Temple and Schur bounds for Fe₄Ni as a 5-site fragment of the square lattice

Sites 1, 3, 4, 5 are Fe³⁺ (s = 5/2); site 2 is Ni²⁺ (s = 1). H = Σ J Sᵢ·Sⱼ over 5 bonds (model values, cm⁻¹):
J = 12 on 2–5
J = 11 on 1–4
J = 10 on 1–2, 4–5
J = 9 on 2–3
Bound E(S), the lowest energy of total spin S, and find the ground state's spin.

Bounds are rounded outwards (lower ones down, upper ones up), and the squared elements w and the terms of Schur's sum are rounded up. Errors and differences come from the printed numbers.

With S(…) summing spins, H is H₀ = 10 S(1,5)·S(2,4) plus V = S₁·S₄ + 9 S₂·S₃ + 2 S₂·S₅. If S(1,5), S(2,4) and S(1,2,4,5) have spins a, b and c, H₀ has Kambe's levels ε = −5 a(a+1) − 5 b(b+1) + 5 c(c+1). Piece by piece,
  2 S₂·S(3,5) ≥ −2×1×(5 + 1) = −12
  S₁·S₄ ≥ −(5/2)×(5/2 + 1) = −8.75
  7 S₂·S₃ ≥ −7×1×(5/2 + 1) = −24.5
Pairs in several pieces get their full J: 7 + 2 = 9 on 2–3. So V ≥ −12 − 8.75 − 24.5 = −45.25.

By Weyl, a sector's nth level is at least its nth ε − 45.25; ρ is this bound for n = 2. Its first Kambe state has ⟨H⟩ = η ≥ E, where each bond of V adds J × projection factors × the dot product of the groups it joins. V's squared elements w to other states follow from 6j symbols, and only nonzero ones are listed. Temple gives E ≥ η − Σw/(ρ − η) if η < ρ. The Schur complement gives E ≥ L if L < ρ and Σ w/(ε − 45.25 − L) ≤ η − L.

S = 4, 69 multiplets: (a, b, c) = (5, 7/2, 3/2) at ε = −210, (5, 7/2, 5/2) at −185, (4, 7/2, 3/2) at −160, (5, 5/2, 5/2) at −150, …
  η = −210 + 1×(1/2)×(5/7)×(−21) + 9×(−2/5)×(15/4) + 2×(2/7)×(1/2)×(−21) = −237, and ρ = −230.25.
  To (5, 7/2, 5/2) at −185: w = 9²×16/7 < 185.2
  To (4, 7/2, 3/2) at −160: w = (5×1 − 2×2)²×11/336 < 0.03274
  To (5, 5/2, 5/2) at −150: w = 9²×50/21 < 192.9
  To (4, 5/2, 3/2) at −125: w = (1 + 2)²×275/252 < 9.822
  Temple: E ≥ −237 − 387.95474/6.75 ≥ −294.48, worse than Weyl's −255.25.
  Schur: L = −250.02 works, as 185.2/19.77 + 0.03274/44.77 + 192.9/54.77 + 9.822/79.77 ≤ 9.368 + 0.001 + 3.523 + 0.124 = 13.016 ≤ 13.02.

S = 3, 69 multiplets: (a, b, c) = (5, 7/2, 3/2) at ε = −210, (5, 7/2, 5/2) at −185, (4, 7/2, 1/2) at −175, (4, 7/2, 3/2) at −160, …
  η = −210 + 1×(1/2)×(5/7)×(−21) + 9×(−2/5)×(−1/4) + 2×(2/7)×(1/2)×(−21) = −222.6, and ρ = −230.25.
  To (5, 7/2, 5/2) at −185: w = 9²×432/175 < 200
  To (4, 7/2, 3/2) at −160: w = (5×1 − 2×2)²×11/336 < 0.03274
  To (5, 5/2, 5/2) at −150: w = 9²×18/7 < 208.3
  To (4, 5/2, 3/2) at −125: w = (1 + 2)²×275/252 < 9.822
  Temple fails, as η ≥ ρ.
  Schur: L = −242.91 works, as 200/12.66 + 0.03274/37.66 + 208.3/47.66 + 9.822/72.66 ≤ 15.798 + 0.001 + 4.371 + 0.136 = 20.306 ≤ 20.31.

S = 2, 60 multiplets: (a, b, c) = (5, 7/2, 3/2) at ε = −210, (5, 7/2, 5/2) at −185, (4, 7/2, 1/2) at −175, (4, 7/2, 3/2) at −160, …
  η = −210 + 1×(1/2)×(5/7)×(−21) + 9×(−2/5)×(−13/4) + 2×(2/7)×(1/2)×(−21) = −211.8, and ρ = −230.25.
  To (5, 7/2, 5/2) at −185: w = 9²×288/175 < 133.4
  To (4, 7/2, 3/2) at −160: w = (5×1 − 2×2)²×11/336 < 0.03274
  To (5, 5/2, 5/2) at −150: w = 9²×12/7 < 138.9
  To (4, 5/2, 3/2) at −125: w = (1 + 2)²×275/252 < 9.822
  Temple fails, as η ≥ ρ.
  Schur: L = −236.54 works, as 133.4/6.29 + 0.03274/31.29 + 138.9/41.29 + 9.822/66.29 ≤ 21.209 + 0.002 + 3.365 + 0.149 = 24.725 ≤ 24.74.

S = 1, 42 multiplets: (a, b, c) = (5, 7/2, 3/2) at ε = −210, (5, 7/2, 5/2) at −185, (4, 7/2, 3/2) at −160, (5, 5/2, 5/2) at −150, …
  η = −210 + 1×(1/2)×(5/7)×(−21) + 9×(−2/5)×(−21/4) + 2×(2/7)×(1/2)×(−21) = −204.6, and ρ = −230.25.
  To (5, 7/2, 5/2) at −185: w = 9²×16/25 = 51.84
  To (4, 7/2, 3/2) at −160: w = (5×1 − 2×2)²×11/336 < 0.03274
  To (5, 5/2, 5/2) at −150: w = 9²×2/3 = 54
  To (4, 5/2, 3/2) at −125: w = (1 + 2)²×275/252 < 9.822
  Temple fails, as η ≥ ρ.
  Schur: L = −232.25 works, as 51.84/2 + 0.03274/27 + 54/37 + 9.822/62 ≤ 25.92 + 0.002 + 1.46 + 0.159 = 27.541 ≤ 27.65.

Diagonalization certifies −243.5088 ≤ E(4) ≤ −243.5087. Errors from that upper end, relative to η − E ≈ −237 + 243.5087 = 6.5087, with Schur and Ritz keeping the lowest Kambe states exactly:
  Weyl: ≥ −255.25 (180%)
  Temple: ≥ −294.48 (783%)
  1 state: ≥ −250.02 (100%), ≤ −237 (100%)
  2 states: ≥ −245.01 (23%), ≤ −241.26 (35%)
  3 states: ≥ −245.01 (23%), ≤ −241.26 (35%)
  5 states: ≥ −243.62 (1.7%), ≤ −243.24 (4.1%)
  9 states: ≥ −243.532 (0.36%), ≤ −243.451 (0.89%)
  16 states: ≥ −243.5113 (0.040%), ≤ −243.5020 (0.10%)
Second-order perturbation theory, −237 − 185.2/25 − 0.03274/50 − 192.9/60 − 9.822/85 ≈ −247.74, is too low by 65% of η − E.

For other spins Weyl gives E(0) ≥ −230.25 from (5, 7/2, 5/2), E(5) ≥ −230.25 from (5, 7/2, 5/2), E(6) ≥ −195.25 from (5, 7/2, 7/2), and no less for the rest. So S = 4 is lowest, by between −242.91 + 243.5087 = 0.5987 and −222.6 + 243.5088 = 20.9088 cm⁻¹.